Which types of cubic operator raise the lower bound

Example 1: the radical cation of vinylamine with its H4–C1–C2–N dihedral at 0°, in the valence orbitals of 6-31G

C₂H₅N⁺, the radical cation of vinylamine (SMILES C=CN, with its heavy atoms numbered from the left), with its H4–C1–C2–N dihedral at 0°. Its nuclei are fixed at these points, in Å:
C1 −0.111 0.184 −1.242
C2 −0.062 −0.451 −0.009
N 0.148 0.192 1.114
H4 0.025 1.253 −1.334
H5 −0.286 −0.378 −2.146
H6 −0.202 −1.527 0.05
H7 0.18 −0.291 2.007
H8 0.286 1.201 1.124
We keep 17 electrons in 17 localized ROHF/6-31G valence orbitals of the doublet, freeze 6 core electrons and leave out everything beyond the span of the intrinsic atomic orbitals (built on a minimal ANO-RCC basis). Filled in Hartree–Fock: 1 = σ(C1–C2), 2 = σ(C1–H4), 3 = σ(C1–H5), 4 = σ(C2–N), 5 = π(C2–N), 6 = σ(C2–H6), 7 = σ(N–H7), 8 = σ(N–H8). Half filled: 9 = p(C1) − p(N). Empty: 10 = σ*(C1–C2), 11 = π*(C1–C2–N), 12 = σ*(C1–H4), 13 = σ*(C1–H5), 14 = σ*(C2–N), 15 = σ*(C2–H6), 16 = σ*(N–H7), 17 = σ*(N–H8).

H is the Hamiltonian in these orbitals, defined by its integrals rounded to doubles, and E₀ is its lowest doublet energy, in this finite basis and not the continuum. Energies are in millihartree, measured from the Hartree–Fock energy, rounded to −132.76642 hartree. Hartree–Fock means the solution that our iterations reach, which need not be the lowest. Bounds are proved, rounding errors included, and other numbers are only computed. The bounds are rounded outwards, and the windows between them come from the printed numbers, as do percentages. A solve can stop short of its optimum, usually by under 0.1 millihartree, so two solves of the same program can differ slightly.

A lower bound L comes from a semidefinite program that writes H − L as a sum of squares, plus terms that vanish at this electron number and spin. The P, Q and G conditions supply the squares O†O in which O is a sum of terms a_p a_q (P), of terms a†_p a†_q (Q), or of terms a†_p a_q and a constant (G). The T2′ condition supplies (C + u)†(C + u) + (C + v)(C + v)†, whose three-body parts cancel. Here C is a sum of cubic terms a†_p a_q a_r, and u and v are sums of single annihilators. We take the state with S_z = S, and use the terms of T2′ that change S_z by ½. The dual program minimizes the energy over one- and two-electron density matrices that give the vanishing terms a zero mean and no allowed square a negative one. No real state need have these relaxed density matrices. A square's mean is a quadratic form in its coefficients, so each condition says that this form's matrix has no negative eigenvalue. To write it, we normal-order the terms with respect to Hartree–Fock, and count distinct products of spin-orbital operators as orthonormal.

An upper bound comes from a trial state, for which we try two or more choices of orbitals and starting point, suggested by a rough solve with T2′, and keep the most promising. Apart from the bound, we compute the state's second-order perturbation correction, from a random sample of its terms if there are too many to sum.

A selected-CI trial state of about 500,000 determinants in localized orbitals gives E₀ ≤ −200.1, and second-order perturbation theory would lower its energy by 0.21. P, Q and G give E₀ ≥ −270.2, so the window between the bounds is 70.1 wide.

The whole T2′ matrix has rows for 17³ = 4913 index triples pqr. It gives E₀ ≥ −202.1, a window of 2.0. We now build it up by type, with u and v ranging over all orbitals. We sort the orbitals into classes: f = 1–8 (filled); h = 9 (half filled); e = 10–17 (empty). A pattern such as e†fe stands for the terms a†_p a_q a_r with p in e, one of q and r in f and the other in e, and ∗ is any orbital. Each round tries adding each of several patterns, and keeps the one that gains most. We stop after 11 rounds, or sooner if we have 94% of the whole matrix's gain or fewer than three candidates.

Before trying a change, we find the lowest and the fifth-lowest eigenvalue of the enlarged T2′ matrix at the present relaxed density matrices, in thousandths. A negative eigenvalue is a violation, and any above −0.05 is shown as 0.

We consider the patterns with at most one ∗. A round's candidates are those that hold under 45% of all triples and would add something, counting as one any that would add the same triples. If that makes 20 or more, we cut them down to those that would add at least 10% to our triples, or at least 2% of all triples. If there are more than twelve candidates, we make a quick estimate of the lowest eigenvalue with each, and try the seven with the lowest estimates, and four others at random.

Round 1. We try 11 of the 33 candidates.
pattern | new triples | lowest eigenvalue | fifth
f†ee | 512 | −15.5 | −10.2
f†e∗ | 1664 | −19.9 | −16.7
h†ff | 64 | 0 | 0
h†h∗ | 33 | 0 | 0
e†ff | 512 | −14.7 | −10.6
e†f∗ | 1664 | −19.1 | −16.2
e†e∗ | 1664 | −11.3 | −10.1
∗†ff | 1088 | −18.1 | −13.6
∗†fh | 272 | −6.8 | −2.2
∗†fe | 2176 | −13.0 | −12.1
∗†ee | 1088 | −17.6 | −13.0
Gains (here and below, from the unrounded bounds), largest first: e†f∗ 33.0, f†e∗ 31.9, ∗†fe 27.4, ∗†ff 20.2, e†e∗ 19.5, ∗†ee 17.4, e†ff 13.0, f†ee 11.8, ∗†fh 0.37, h†ff 0.01, h†h∗ 0.01.
We add e†f∗, which makes 1664 triples and gives E₀ ≥ −237.3, a window of 37.2.

Round 2, with e†f∗. We try 11 of the 20 candidates.
pattern | new triples | lowest eigenvalue | fifth
f†f∗ | 1664 | −13.8 | −9.9
f†he | 128 | −4.5 | −2.4
f†h∗ | 264 | −8.3 | −5.5
f†e∗ | 1664 | −13.1 | −10.9
h†fe | 128 | −3.7 | −2.7
h†f∗ | 208 | −12.6 | −4.9
h†e∗ | 208 | −8.6 | −3.9
e†he | 128 | −6.9 | −2.5
e†e∗ | 640 | −11.0 | −7.7
∗†fe | 1152 | −9.3 | −6.9
∗†he | 272 | −10.6 | −6.4
Gains, largest first: f†e∗ 24.0, f†f∗ 22.5, ∗†fe 17.6, h†f∗ 10.5, ∗†he 7.3, e†e∗ 6.8, h†e∗ 6.2, f†h∗ 5.3, f†he 3.1, h†fe 3.1, e†he 2.1.
We add f†e∗, which makes 3328 triples and gives E₀ ≥ −213.3, a window of 13.2.

Round 3, with e†f∗ and f†e∗. We try 11 of the 15 candidates.
pattern | new triples | lowest eigenvalue | fifth
f†fh | 128 | −4.3 | −1.7
f†f∗ | 640 | −6.0 | −3.3
f†h∗ | 136 | −4.3 | −1.7
h†fe | 128 | −2.0 | −1.4
h†f∗ | 208 | −3.2 | −2.3
e†h∗ | 136 | −3.6 | −1.9
e†e∗ | 640 | −5.6 | −2.8
∗†ff | 576 | −4.2 | −1.9
∗†fh | 144 | −4.5 | −2.6
∗†he | 144 | −4.0 | −2.5
∗†ee | 576 | −4.9 | −1.9
Gains, largest first: f†f∗ 5.2, ∗†ff 5.2, ∗†ee 4.4, h†f∗ 4.1, e†e∗ 4.1, ∗†fh 2.5, ∗†he 2.1, h†fe 1.8, f†h∗ 1.6, e†h∗ 1.6, f†fh 1.3.
We add f†f∗, which makes 3968 triples and gives E₀ ≥ −208.0, a window of 7.9.

Round 4, with e†f∗, f†e∗ and f†f∗. We try 11 of the 18 candidates.
pattern | new triples | lowest eigenvalue | fifth
f†hh | 8 | −0.7 | −0.1
h†hh | 1 | −0.5 | 0
h†h∗ | 33 | −1.5 | −0.5
h†ee | 64 | −0.9 | −0.3
h†e∗ | 208 | −1.8 | −1.0
e†he | 128 | −2.6 | −1.2
e†h∗ | 136 | −2.8 | −1.4
e†ee | 512 | −2.5 | −1.0
e†e∗ | 640 | −3.6 | −1.9
∗†he | 144 | −2.7 | −1.4
∗†ee | 576 | −2.9 | −1.0
Gains, largest first: e†e∗ 2.8, h†e∗ 2.8, ∗†ee 2.7, ∗†he 1.9, e†h∗ 1.8, e†ee 1.7, e†he 1.4, h†h∗ 1.1, h†ee 0.93, f†hh 0.21, h†hh 0.11.
We add e†e∗, which makes 4608 triples and gives E₀ ≥ −205.3, a window of 5.2.

So 94% of the triples gain 64.9 of the possible 68.1, or 95%.

Example 2: the triplet C₂H₃NS (SMILES [CH2]C([NH])=S) with its C1–H6 bond stretched to 1.65 Å, in the valence orbitals of 6-31G

The definitions and methods carry over from above, with every symbol now referring to this example.

The triplet C₂H₃NS (SMILES [CH2]C([NH])=S, with its heavy atoms numbered from the left), with its C1–H6 bond stretched from 1.08 to 1.65 Å. Its nuclei are fixed at these points, in Å:
C1 −1.031 1.286 0
C2 0.074 0.452 0
N 1.291 0.886 0
S −0.156 −1.29 0
H5 −2.026 0.881 0
H6 −0.819 2.922 0
H7 2.041 0.206 0
We keep 22 electrons in 19 localized ROHF/6-31G valence orbitals of the triplet, freeze 16 core electrons and leave out everything beyond the span of the intrinsic atomic orbitals (built on a minimal ANO-RCC basis). Filled in Hartree–Fock: 1 = σ(C1–C2), 2 = σ(C1–H5), 3 = σ(C1–H6), 4 = σ(C2–N), 5 = πz(C2–N), 6 = σ(C2–S), 7 = sp(N), 8 = σ(N–H7), 9 = s(S), 10 = pz(S). Half filled: 11 = pz(C1) − pz(N), 12 = p(S). Empty: 13 = σ*(C1–C2), 14 = πz*(C1–C2–N), 15 = σ*(C1–H5), 16 = σ*(C1–H6), 17 = σ*(C2–N), 18 = σ*(C2–S), 19 = σ*(N–H7).

H is the Hamiltonian in these orbitals, defined by its integrals rounded to doubles, and E₀ is its lowest triplet energy, in this finite basis and not the continuum. Energies are in millihartree, measured from the Hartree–Fock energy, rounded to −529.16528 hartree.

A selected-CI trial state of about 500,000 determinants in localized orbitals gives E₀ ≤ −236.2, and second-order perturbation theory would lower its energy by 0.96. P, Q and G give E₀ ≥ −321.0, so the window between the bounds is 84.8 wide.

The whole T2′ matrix has rows for 19³ = 6859 index triples pqr. It gives E₀ ≥ −240.3, a window of 4.1. We now build it up by type, with u and v ranging over all orbitals. We sort the orbitals into classes: c = 10, 12 (most correlated, with an occupation in the trial state more than 0.3 from Hartree–Fock's); f = 1–9 (other filled); h = 11 (other half filled); e = 13–19 (empty). A pattern such as e†ce stands for the terms a†_p a_q a_r with p in e, one of q and r in c and the other in e, and ∗ is any orbital.

We consider the patterns with at most one ∗.

Round 1. We try 11 of the 66 candidates.
pattern | new triples | lowest eigenvalue | fifth
c†ce | 56 | 0 | 0
c†c∗ | 144 | 0 | 0
c†hh | 2 | 0 | 0
c†h∗ | 74 | 0 | 0
f†f∗ | 2349 | −14.4 | −11.6
f†ee | 441 | −16.2 | −7.1
f†e∗ | 1953 | −24.4 | −18.5
e†f∗ | 1827 | −23.2 | −18.1
∗†ff | 1539 | −18.4 | −15.8
∗†fe | 2394 | −15.9 | −13.5
∗†ee | 931 | −19.1 | −11.5
Gains (here and below, from the unrounded bounds), largest first: f†e∗ 29.4, e†f∗ 24.9, ∗†fe 24.1, f†f∗ 18.0, ∗†ff 15.2, ∗†ee 11.9, f†ee 6.8, c†ce 0.00, c†c∗ 0.00, c†hh 0.00, c†h∗ 0.00.
We add f†e∗, which makes 1953 triples and gives E₀ ≥ −291.6, a window of 55.4.

Round 2, with f†e∗. We try 11 of the 29 candidates.
pattern | new triples | lowest eigenvalue | fifth
c†ff | 162 | −2.4 | −1.0
f†cf | 324 | −10.2 | −4.0
f†f∗ | 1215 | −17.3 | −10.7
h†f∗ | 261 | −12.5 | −5.0
h†e∗ | 217 | −14.3 | −7.2
e†ce | 196 | −4.0 | −2.4
e†f∗ | 1827 | −20.8 | −14.6
e†h∗ | 259 | −14.2 | −7.2
e†e∗ | 1519 | −17.5 | −12.4
∗†cf | 684 | −19.9 | −7.4
∗†fh | 342 | −17.3 | −7.3
Gains, largest first: e†f∗ 25.6, e†e∗ 20.6, f†f∗ 9.5, h†e∗ 8.7, ∗†fh 6.9, h†f∗ 5.9, ∗†cf 5.4, e†h∗ 4.6, f†cf 2.0, e†ce 1.2, c†ff 1.0.
We add e†f∗, which makes 3780 triples and gives E₀ ≥ −265.9, a window of 29.7.

Round 3, with f†e∗ and e†f∗. We try 11 of the 24 candidates.
pattern | new triples | lowest eigenvalue | fifth
c†c∗ | 144 | −12.6 | −4.9
c†fe | 252 | −5.1 | −3.2
c†f∗ | 522 | −14.8 | −4.0
c†e∗ | 434 | −10.8 | −6.3
f†c∗ | 396 | −12.1 | −4.8
f†fh | 162 | −8.9 | −3.4
f†f∗ | 1215 | −13.2 | −6.5
e†c∗ | 252 | −7.3 | −4.4
e†e∗ | 637 | −12.4 | −7.4
∗†cf | 432 | −16.9 | −6.7
∗†fh | 216 | −10.1 | −4.5
Gains, largest first: f†f∗ 7.5, e†e∗ 6.3, c†e∗ 5.8, c†f∗ 5.1, c†c∗ 4.8, ∗†cf 4.0, ∗†fh 3.4, f†c∗ 2.8, e†c∗ 2.4, c†fe 2.0, f†fh 1.5.
We add f†f∗, which makes 4995 triples and gives E₀ ≥ −258.4, a window of 22.2.

Round 4, with f†e∗, e†f∗ and f†f∗. We try 11 of the 16 candidates.
pattern | new triples | lowest eigenvalue | fifth
c†c∗ | 144 | −13.3 | −5.1
c†f∗ | 522 | −13.0 | −3.4
c†e∗ | 434 | −7.9 | −4.9
e†c∗ | 252 | −7.5 | −4.8
e†ee | 343 | −5.5 | −1.9
e†e∗ | 637 | −9.6 | −7.0
∗†ce | 280 | −7.6 | −4.3
∗†ff | 243 | −1.6 | −0.9
∗†fe | 378 | −4.3 | −2.8
∗†he | 140 | −7.1 | −4.7
∗†ee | 490 | −7.3 | −3.3
Gains, largest first: e†e∗ 5.7, c†f∗ 5.0, c†e∗ 5.0, ∗†ee 4.9, c†c∗ 4.6, ∗†ce 3.8, ∗†he 3.6, ∗†fe 3.4, e†c∗ 2.8, e†ee 2.8, ∗†ff 2.1.
We add e†e∗, which makes 5632 triples and gives E₀ ≥ −252.7, a window of 16.5.

Round 5, with f†e∗, e†f∗, f†f∗ and e†e∗.
pattern | new triples | lowest eigenvalue | fifth
c†c∗ | 144 | −10.2 | −2.3
c†ff | 162 | −0.9 | −0.4
c†fe | 252 | −3.3 | −0.7
c†f∗ | 522 | −9.4 | −2.6
c†e∗ | 434 | −4.9 | −3.2
h†f∗ | 261 | −3.0 | −1.6
h†e∗ | 217 | −4.6 | −1.4
∗†ff | 243 | −1.3 | −0.7
∗†fe | 378 | −4.1 | −1.3
∗†ee | 147 | −2.0 | −1.0
Gains, largest first: c†f∗ 4.3, c†e∗ 4.3, h†f∗ 4.3, h†e∗ 4.2, c†c∗ 4.1, ∗†fe 2.6, ∗†ff 2.1, ∗†ee 2.1, c†fe 1.1, c†ff 0.97.
We add c†f∗, which makes 6154 triples and gives E₀ ≥ −248.4, a window of 12.2.

Round 6, with f†e∗, e†f∗, f†f∗, e†e∗ and c†f∗.
pattern | new triples | lowest eigenvalue | fifth
c†e∗ | 182 | −2.4 | −1.2
h†f∗ | 261 | −1.9 | −1.1
h†e∗ | 217 | −3.9 | −1.1
∗†ee | 147 | −1.5 | −0.9
Gains, largest first: h†e∗ 3.6, h†f∗ 3.1, c†e∗ 2.4, ∗†ee 1.8.
We add h†e∗, which makes 6371 triples and gives E₀ ≥ −244.8, a window of 8.6.

So 93% of the triples gain 76.2 of the possible 80.7, or 94%.

Example 3: the triplet C₃H₅F (SMILES [CH]C(C)F) with its C2–F bond stretched to 2.70 Å, in the valence orbitals of 6-31G

The definitions and methods carry over from above, with every symbol now referring to this example.

The triplet C₃H₅F (SMILES [CH]C(C)F, with its heavy atoms numbered from the left), with its C2–F bond stretched from 1.42 to 2.70 Å. Its nuclei are fixed at these points, in Å:
C1 0.14 −1.544 −0.648
C2 0.511 −0.349 0.049
C3 0.036 −0.323 1.514
F −0.526 1.836 −1.15
H5 −0.766 −2.1 −0.72
H6 1.598 −0.183 0.004
H7 −1.044 −0.435 1.553
H8 0.313 0.629 1.96
H9 0.506 −1.134 2.062
We keep 24 electrons in 21 localized ROHF/6-31G valence orbitals of the triplet, freeze 8 core electrons and leave out everything beyond the span of the intrinsic atomic orbitals (built on a minimal ANO-RCC basis). Filled in Hartree–Fock: 1 = σ(C1–C2), 2 = π(C1–C2), 3 = σ(C1–H5), 4 = σ(C2–C3), 5 = σ(C2–H6), 6 = σ(C3–H7), 7 = σ(C3–H8), 8 = σ(C3–H9), 9 = s(F), 10 = p(F), 11 = p′(F). Half filled: 12 = sp(C1), 13 = p′′(F). Empty: 14 = σ*(C1–C2), 15 = π*(C1–C2), 16 = σ*(C1–H5), 17 = σ*(C2–C3), 18 = σ*(C2–H6), 19 = σ*(C3–H7), 20 = σ*(C3–H8), 21 = σ*(C3–H9).

H is the Hamiltonian in these orbitals, defined by its integrals rounded to doubles, and E₀ is its lowest triplet energy, in this finite basis and not the continuum. Energies are in millihartree, measured from the Hartree–Fock energy, rounded to −215.69018 hartree.

A selected-CI trial state of about 500,000 determinants in localized orbitals gives E₀ ≤ −212.6, and second-order perturbation theory would lower its energy by 0.56. P, Q and G give E₀ ≥ −285.2, so the window between the bounds is 72.6 wide.

The whole T2′ matrix has rows for 21³ = 9261 index triples pqr. It gives E₀ ≥ −215.1, a window of 2.5. We now build it up by type, with u and v ranging over all orbitals. We sort the orbitals into classes: c = 2, 15 (most correlated, with an occupation in the trial state more than 0.1 from Hartree–Fock's); f = 1, 3–11 (other filled); h = 12, 13 (half filled); e = 14, 16–21 (other empty). A pattern such as e†ce stands for the terms a†_p a_q a_r with p in e, one of q and r in c and the other in e, and ∗ is any orbital.

We consider the patterns with at most one ∗.

Round 1. We try 11 of the 66 candidates.
pattern | new triples | lowest eigenvalue | fifth
c†hh | 8 | 0 | 0
f†f∗ | 3200 | −10.3 | −8.9
f†ee | 490 | −14.6 | −7.5
f†e∗ | 2450 | −20.2 | −13.9
e†ff | 700 | −11.5 | −8.7
e†fe | 980 | −8.0 | −6.6
e†f∗ | 2240 | −18.3 | −13.4
e†ee | 343 | −3.7 | −3.2
∗†ff | 2100 | −15.3 | −12.7
∗†hh | 84 | 0 | 0
∗†ee | 1029 | −16.5 | −9.1
Gains (here and below, from the unrounded bounds), largest first: e†f∗ 20.0, f†e∗ 18.6, f†f∗ 12.4, ∗†ff 11.6, ∗†ee 9.1, e†fe 8.2, e†ff 6.8, f†ee 6.6, e†ee 0.20, c†hh 0.00, ∗†hh 0.00.
We add e†f∗, which makes 2240 triples and gives E₀ ≥ −265.3, a window of 52.7.

Round 2, with e†f∗. We try 11 of the 32 candidates.
pattern | new triples | lowest eigenvalue | fifth
c†f∗ | 640 | −11.0 | −7.1
c†e∗ | 490 | −5.6 | −5.0
f†c∗ | 800 | −9.9 | −7.0
f†f∗ | 3200 | −11.0 | −9.6
f†he | 280 | −4.7 | −2.7
f†h∗ | 800 | −7.9 | −6.4
f†e∗ | 2450 | −13.8 | −10.8
h†f∗ | 640 | −10.2 | −6.1
h†e∗ | 490 | −7.0 | −4.9
e†e∗ | 735 | −9.5 | −8.3
∗†cf | 560 | −9.8 | −5.8
Gains, largest first: f†e∗ 19.4, f†f∗ 18.3, c†f∗ 13.1, ∗†cf 9.8, f†c∗ 8.8, e†e∗ 8.0, c†e∗ 6.9, h†f∗ 6.5, f†h∗ 5.5, h†e∗ 4.1, f†he 2.6.
We add f†e∗, which makes 4690 triples and gives E₀ ≥ −245.8, a window of 33.2.

Round 3, with e†f∗ and f†e∗. We try 11 of the 27 candidates.
pattern | new triples | lowest eigenvalue | fifth
c†f∗ | 640 | −5.5 | −4.7
f†c∗ | 520 | −6.4 | −4.9
f†fh | 400 | −4.8 | −2.7
f†f∗ | 1800 | −6.6 | −5.2
f†h∗ | 520 | −5.5 | −4.2
h†fe | 280 | −3.0 | −2.0
h†f∗ | 640 | −4.6 | −3.3
e†e∗ | 735 | −5.3 | −3.8
∗†cf | 560 | −5.8 | −4.7
∗†fh | 560 | −5.8 | −3.7
∗†fe | 560 | −4.0 | −3.1
Gains, largest first: c†f∗ 9.6, ∗†cf 8.5, f†f∗ 7.1, f†c∗ 5.5, e†e∗ 5.2, h†f∗ 5.1, ∗†fh 3.9, ∗†fe 3.2, f†h∗ 2.9, f†fh 2.0, h†fe 1.4.
We add c†f∗, which makes 5330 triples and gives E₀ ≥ −236.2, a window of 23.6.

Round 4, with e†f∗, f†e∗ and c†f∗. We try 11 of the 23 candidates.
pattern | new triples | lowest eigenvalue | fifth
c†e∗ | 210 | −4.0 | −3.4
f†c∗ | 520 | −4.6 | −3.1
f†ff | 1000 | −2.5 | −1.5
f†fh | 400 | −3.8 | −2.2
f†f∗ | 1800 | −5.0 | −3.4
f†h∗ | 520 | −4.5 | −3.5
h†ff | 200 | −1.5 | −0.8
h†f∗ | 640 | −4.0 | −2.8
e†e∗ | 735 | −3.7 | −3.0
∗†fh | 480 | −4.2 | −2.8
∗†he | 308 | −3.7 | −3.0
Gains, largest first: f†f∗ 5.4, c†e∗ 4.9, h†f∗ 4.6, e†e∗ 4.0, f†c∗ 3.7, ∗†he 3.2, f†ff 2.3, f†h∗ 2.3, ∗†fh 2.3, f†fh 1.5, h†ff 1.3.
We add f†f∗, which makes 7130 triples and gives E₀ ≥ −230.9, a window of 18.3.

Round 5, with e†f∗, f†e∗, c†f∗ and f†f∗. We try 11 of the 14 candidates.
pattern | new triples | lowest eigenvalue | fifth
c†e∗ | 210 | −3.0 | −2.4
h†ff | 200 | −0.8 | −0.4
h†f∗ | 640 | −2.5 | −1.8
e†ce | 196 | −2.0 | −1.4
e†c∗ | 280 | −3.0 | −2.4
e†he | 196 | −2.5 | −1.3
e†h∗ | 280 | −2.7 | −2.3
e†e∗ | 735 | −3.2 | −2.5
∗†ce | 308 | −2.8 | −2.2
∗†he | 308 | −3.3 | −2.2
∗†ee | 539 | −1.6 | −1.1
Gains, largest first: c†e∗ 3.9, h†f∗ 3.9, e†e∗ 3.8, ∗†ce 3.6, e†c∗ 3.1, ∗†he 2.9, e†h∗ 2.2, ∗†ee 2.2, e†he 1.4, e†ce 1.2, h†ff 1.1.
We add c†e∗, which makes 7340 triples and gives E₀ ≥ −227.0, a window of 14.4.

Round 6, with e†f∗, f†e∗, c†f∗, f†f∗ and c†e∗. We try 11 of the 13 candidates.
pattern | new triples | lowest eigenvalue | fifth
h†ff | 200 | −0.6 | −0.3
h†fe | 280 | −1.2 | −0.9
h†f∗ | 640 | −2.2 | −1.6
h†e∗ | 490 | −1.9 | −1.3
e†c∗ | 280 | −2.3 | −1.6
e†he | 196 | −2.0 | −1.2
e†h∗ | 280 | −2.1 | −1.7
e†e∗ | 735 | −2.3 | −1.6
∗†ce | 252 | −1.3 | −1.0
∗†he | 252 | −2.1 | −1.4
∗†ee | 441 | −1.2 | −0.6
Gains, largest first: h†f∗ 3.3, e†e∗ 3.2, h†e∗ 2.5, e†c∗ 2.2, e†h∗ 1.9, ∗†he 1.8, ∗†ee 1.6, e†he 1.3, ∗†ce 1.2, h†ff 0.97, h†fe 0.96.
We add h†f∗, which makes 7980 triples and gives E₀ ≥ −223.7, a window of 11.1.

Round 7, with e†f∗, f†e∗, c†f∗, f†f∗, c†e∗ and h†f∗.
pattern | new triples | lowest eigenvalue | fifth
h†e∗ | 210 | −1.1 | −0.6
e†ce | 196 | −1.1 | −0.6
e†c∗ | 280 | −2.3 | −1.5
e†he | 196 | −1.0 | −0.6
e†h∗ | 280 | −2.5 | −1.1
e†ee | 343 | −1.1 | −0.5
e†e∗ | 735 | −1.8 | −1.2
∗†ce | 252 | −1.2 | −0.7
∗†he | 252 | −1.2 | −0.9
∗†ee | 441 | −1.2 | −0.5
Gains, largest first: e†e∗ 2.5, e†c∗ 2.2, e†h∗ 1.3, ∗†ee 1.3, ∗†ce 1.2, h†e∗ 1.1, ∗†he 1.1, e†ee 0.97, e†ce 0.89, e†he 0.76.
We add e†e∗, which makes 8715 triples and gives E₀ ≥ −221.2, a window of 8.6.

So 94% of the triples gain 64.0 of the possible 70.1, or 91%.